Density-matrix conditions for acepentalene in the Hubbard model

The molecule is C₁₀H₆, with the SMILES C1=CC2=C3C1=CC=C3C=C2. Its 10 carbons, numbered in that order, have one π orbital each, and the 12 bonds are 1–2–…–10, 1–5, 3–10 and 4–8. The Hamiltonian is H = −t Σ hᵢⱼ + U Σ nᵢ↑nᵢ↓, where hᵢⱼ = Σσ (c†ᵢσ cⱼσ + h.c.) hops along a bond. Here t = 1 and U = 1, so energies are in units of t.

We bound E₀, the lowest energy of this finite lattice model with 10 π electrons and any spin, by minimizing ⟨H⟩ under conditions that every two-electron density matrix obeys. The dual solutions are verified in interval arithmetic.

Bounds are rounded outwards (lower ones down, upper ones up, after a tiny safety margin that can shift even round values). Gaps, gains and their percentages come from the printed numbers.

The Hückel levels are −2.514, −1.532 (twice), −0.572, −0.347 (twice), 1, 1.879 (twice) and 2.086, so 10 free electrons leave an open shell, with two in the two orbitals at −0.347. The best determinant found, with Sᶻ = 1, gives E₀ ≤ −10.5905 and a Lanczos vector of spin 1 over 63,504 determinants gives E₀ ≤ −10.7296, a correlation energy of 0.1391.

Averaged over spin rotations and the six permutations of the atoms that preserve H, the one- and two-electron density matrices have 482 distinct entries, which fix ⟨H⟩ and are tied by ⟨Σnᵢ⟩ = 10 and ⟨c†c(Σnᵢ − 10)⟩ = 0. Condition D asks for ⟨A†A⟩ ≥ 0 for every combination A of products cc, which gives blocks of 55 singlet and 45 triplet pairs. Alone, it lets all 45 electron pairs take the ground state of two electrons with the one-body terms divided by 9. That energy is at least −0.5191 for a singlet and −0.4496 for a triplet, so E₀ ≥ 45×(−0.5191) = −23.3595. This puts 9.27 electrons in one orbital.

Q does the same for c†c†, and G for c†c less a constant, with 100 charge and 100 spin operators. T1 and T2 ask for ⟨A†A + AA†⟩ ≥ 0 with A made of ccc or of c†cc, in which three-electron terms cancel; T2 has 1000 spin-½ and 450 spin-3/2 operators. Symmetry splits the blocks further.

conditions | largest block | seconds | E₀ ≥ | gap/correlation energy
DQ | 31 | 0.7 | −11.321 | 425%
DG | 52 | 2.4 | −10.869 | 100%
DQG | 52 | 3.0 | −10.8289 | 71%
DQG + T1 | 166 | 14 | −10.7863 | 41%
DQG + T2 terms within a bond | 52 | 2.8 | −10.8289 | 71%
DQG + T2 terms on any two atoms | 144 | 4.4 | −10.8289 | 71%
DQG + T1 + T2 | 504 | 190 | −10.7625 | 24%

The optima found violate the missing conditions by these lowest eigenvalues, for A with a unit vector of coefficients over distinct products of spin orbitals.

optimum | Q (singlet, triplet) | G (charge, spin) | T1 (spin ½, 3/2) | T2 (spin ½, 3/2)
D | −3.8, −3.8 | −4.9, −37 | −3.9, −3.9 | −37, −37
DQ | imposed | −0.17, −0.10 | −0.057, −0.016 | −0.20, −0.13
DG | −0.19, −0.0041 | imposed | −0.19, −0.0094 | −0.21, −0.012
DQG | imposed | imposed | −0.013, −0.0046 | −0.014, −0.0069
DQG + T1 | imposed | imposed | imposed | −0.0032, −0.0028

A most violated T2 operator at the DQG optimum has 0.1%, 38.2% and 61.7% of its weight on one, two and three atoms. Of the 0.0664 that T1 and T2 gain together, T1 alone brings 64% and T2 within bonds 0%. Taking one block out of DQG lowers its unrounded bound by 0.147 for G's spin block, 0.038 for Q's singlets, 0.025 for D's singlets, 0.025 for G's charge block and 0.003 for D's triplets, and by under 0.001 for Q's triplets. Some of the uncertified optimal moments compare with the symmetry-averaged trial state's as follows.

moment | DQ | DQG | all five | trial state
⟨n₁⟩ | 0.975 | 0.970 | 0.970 | 0.969
⟨n₃⟩ | 0.992 | 0.989 | 0.988 | 0.986
⟨n₄⟩ | 1.175 | 1.215 | 1.218 | 1.227
⟨n₁↑n₁↓⟩ | 0.108 | 0.173 | 0.185 | 0.191
⟨n₃↑n₃↓⟩ | 0.119 | 0.185 | 0.198 | 0.206
⟨n₄↑n₄↓⟩ | 0.236 | 0.331 | 0.343 | 0.355
⟨h₁₂⟩ | 1.323 | 1.325 | 1.338 | 1.347
⟨h₁₅⟩ | 0.939 | 0.959 | 0.960 | 0.959
⟨h₃₄⟩ | 0.986 | 1.008 | 1.012 | 1.018
⟨S₁·S₂⟩ | −0.400 | −0.217 | −0.207 | −0.202
⟨S₁·S₅⟩ | −0.198 | −0.109 | −0.098 | −0.090
⟨S₃·S₄⟩ | −0.238 | −0.129 | −0.123 | −0.116
natural occupation 4 | 1.896 | 1.956 | 1.962 | 1.983
natural occupation 5 | 1.036 | 1.010 | 1.010 | 1.001
natural occupation 6 | 1.036 | 1.010 | 1.010 | 1.001
natural occupation 7 | 0.032 | 0.026 | 0.020 | 0.017

As U varies, the first three rungs give these lower bounds.

U | best determinant | trial spin | E₀ ≤ | DQ | DG | DQG | last gap/correlation energy
−4 | −24.883 | 0 | −26.411 | −180.001 | −27.000 | −26.950 | 35%
1 | −10.5905 | 1 | −10.7296 | −11.321 | −10.869 | −10.8289 | 71%
2 | −8.237 | 0 | −8.788 | −10.302 | −9.236 | −9.141 | 64%
4 | −4.847 | 0 | −6.114 | −8.952 | −6.968 | −6.845 | 58%
8 | −2.483 | 0 | −3.511 | −7.311 | −4.539 | −4.422 | 89%
16 | −1.248 | 0 | −1.825 | −5.528 | −2.600 | −2.529 | 122%